A Delsarte–Yudin test of the harmonic frame {0, 1, 3, 13, 18} modulo 24 as a ground state of exp(−4r²) on ℂP⁴

N = 24 pure states of a system with 5 levels act as classical particles. Unit vectors x and y have the distance r = √(1 − |⟨x,y⟩|²). The energy E sums exp(−4r²) over all 276 pairs, and E₀ is its minimum. The candidate is the states with amplitudes ω^(ja)/√5, where ω = exp(2πi/24), a runs over 0, 1, 3, 13, 18, and j = 0, …, 23.

Bounds are rounded outwards (lower ones down, upper ones up). Unlike other decimals, differences from a bound (also as percentages) use its printed value, and shares of the slack are rounded so that they add up.

Among the a, the differences 1, 2, …, 12 modulo 24 occur 1, 1, 1, 0, 1, 1, 1, 0, 1, 1, 1, 2 times. So |Σ ω^(ja)|² = 3, 7, 3, 7, 3, 1, 3, 7, 3, 7, 3, 1 for j = 1, …, 12, and dividing by 25 gives the squared overlaps.

With t = |⟨x,y⟩|², a pair has f(t) = exp(4t − 4). The zonal polynomials of ℂP⁴ are P₁ = (5t − 1)/4, P₂ = (21t² − 12t + 1)/10, P₃ = (84t³ − 84t² + 21t − 1)/20, P₄ = (330t⁴ − 480t³ + 216t² − 32t + 1)/35, P₅ = (1287t⁵ − 2475t⁴ + 1650t³ − 450t² + 45t − 1)/56, … Decimals are calculated from unrounded values, and then rounded.
t | partners n | f | P₁ | P₂ | P₃ | P₄ | P₅
1/25 | 3 | 0.021494 | −1/5 | 173/3125 | −1129/78125 | 2791/2734375 | 0.0032035
3/25 | 12 | 0.029599 | −1/10 | −43/3125 | 3559/156250 | −0.014017 | 0.0051787
7/25 | 8 | 0.056135 | 1/10 | −223/3125 | 1081/156250 | 36391/2734375 | −0.0081600
So E/N = ½ Σ n f = 0.43438. The candidate's structure factors S_k = 1 + Σ n P_k are S₁ = 0, S₂ = 1344/3125, S₃ = 100416/78125, S₄ = 367704/390625, S₅ = 550416/546875, so it's a 1-design. Any configuration's S_k are sums of squares, and for h = Σ c_k P_k,
2E/N = 24c₀ − h(1) + Σ n (f − h) + Σ_(k≥1) c_k S_k.
A bound needs h ≤ f and c₁, c₂, … ≥ 0.

Interpolating f at its own 1/25, 1/25, 3/25, 3/25, 7/25, 7/25 gives Newton coefficients 0.021494, 0.085974, 0.19186, 0.26973, 0.31908, 0.28427, and h = 0.05288 + 0.22726 P₁ + 0.30481 P₂ + 0.20234 P₃ + 0.073732 P₄ + 0.012369 P₅. It proves E₀/N ≥ 0.1978, and misses the candidate by (c₂S₂ + c₃S₃ + c₄S₄ + c₅S₅)/2 ≈ 0.237.

With S₁ = 0 the 23 partners have the mean t = 19/115, so Jensen's inequality suggests a tangent nearby. At t = 1/6, f = 0.035674 and f′ = 0.1427, so the tangent is h = 0.040431 + 0.11416 P₁. The slack f − h = (t − 1/6)² f⁽²⁾(ξ)/2 is nonnegative, like every derivative of f. Hence E₀/N ≥ (24c₀ − h(1))/2 ≈ (24 × 0.040431 − 0.15459)/2, and
0.4078 ≤ E₀/N ≤ 0.4344.

These bounds differ by 0.0266, which is 15% of the 0.176 saved over random positions. Of the slack, 22.1% comes from t = 1/25, 13.2% from t = 3/25 and 64.7% from t = 7/25. The candidate is not a ground state: numerical descent reaches a verified E/N ≤ 0.4087, which is below the candidate's E/N by 0.0257, or 97% of the gap. So 0.4078 ≤ E₀/N ≤ 0.4087.